Ground state of 6 logarithmic charges on the half-line x > −3 beside 2 fixed charges

6 classical unit charges move on the half-line x > −3, with the pair energy −ln|x − x′|. Each also has the energy U(x) = x − 2 ln|x + 3| − (3/2) ln|x|, from a uniform field, a charge 2 fixed at −3 and a charge 3/2 fixed at 0. Find the lowest energy E₀, and how many charges lie on each side of 0.

Bounds, including the cost of any other n, are rounded outwards (lower ones down, upper ones up). Gaps come from the printed bounds.

With the order fixed, and the number n of charges left of 0, every term is convex, so the energy lies above its tangent plane and a stationary point is that sector's minimum. Following Stieltjes, let y = Π(x − x_i). The force on x_i from the other mobile charges is y″/(2y′), and must equal U′ = 1 − 2/(x + 3) − (3/2)/x. So (x² + 3x)y″ + (−2x² + x + 9)y′ vanishes at all 6 zeros of y, and is a multiple of y. The leading power fixes the factor as −12x + λ, with λ still free.

Moving −12xy to the left leaves a tridiagonal eigenvalue problem for λ:
1 ↦ 12x
x ↦ 10x² + x + 9
x² ↦ 8x³ + 4x² + 24x
x³ ↦ 6x⁴ + 9x³ + 45x²
x⁴ ↦ 4x⁵ + 16x⁴ + 72x³
x⁵ ↦ 2x⁶ + 25x⁵ + 105x⁴
x⁶ ↦ 36x⁶ + 144x⁵
The leading minors of λ minus this matrix, by the three-term recursion, are
λ
λ² − λ − 108
λ³ − 5λ² − 344λ + 432
λ⁴ − 14λ³ − 659λ² + 3888λ + 34992
λ⁵ − 30λ⁴ − 867λ³ + 16592λ² + 121392λ − 746496
λ⁶ − 55λ⁵ − 537λ⁴ + 44147λ³ − 16628λ² − 5414256λ + 3965760
λ⁷ − 91λ⁶ + 1155λ⁵ + 72119λ⁴ − 1356224λ³ − 9594144λ² + 163918080λ + 72223488

The last has 7 real roots. Each gives a y with a different n, as isolating its zeros in interval arithmetic shows, so every sector is covered. Σx and E use the unrounded zeros.
λ | Σx | zeros | n | E, at least
−24.909 | 30.454 | 0.674, 1.745, 3.249, 5.246, 7.897, 11.643 | 0 | −25.7549
−12.077 | 24.039 | −2.209, 1.053, 2.539, 4.534, 7.186, 10.935 | 1 | −30.8633
−0.43 | 18.215 | −2.417, −1.593, 1.746, 3.785, 6.464, 10.23 | 2 | −32.935142
11.065 | 12.468 | −2.53, −1.902, −1.064, 2.869, 5.641, 9.454 | 3 | −32.3142
23.793 | 6.104 | −2.611, −2.102, −1.442, −0.698, 4.5, 8.457 | 4 | −28.9564
38.433 | −1.216 | −2.675, −2.252, −1.707, −1.087, −0.478, 6.983 | 5 | −22.5382
55.126 | −9.563 | −2.725, −2.369, −1.91, −1.38, −0.833, −0.346 | 6 | −12.5858
Each sector attains its E, so −32.935142 ≤ E₀ ≤ −32.935141, with n = 2. Any other n costs at least 0.62 more. For n = 2, y ≈ x⁶ − 18.22x⁵ + 79.81x⁴ + 100.2x³ − 836.4x² − 80.46x + 1682.

Cluster bounds, for comparison. Averaging over all subsets of m charges, E is 30/(m(m − 1)) times the mean energy of a subset in the weaker field tU, with t = (m − 1)/5. The same equation gives a subset's minimum. The last column is the gap per pair, relative to the unit coupling.
m | t | best positions | minimum | factor | lower bound | gap
2 | 1/5 | −2.121, 6.674 | −2.914804 | 15 | −43.723 | 72%
3 | 2/5 | −2.178, 2.692, 8.615 | −7.63883 | 5 | −38.195 | 35%
4 | 3/5 | −2.432, −1.304, 3.607, 8.6 | −14.02138 | 5/2 | −35.054 | 14%
5 | 4/5 | −2.424, −1.479, 2.357, 5.306, 9.567 | −22.72768 | 3/2 | −34.092 | 7.7%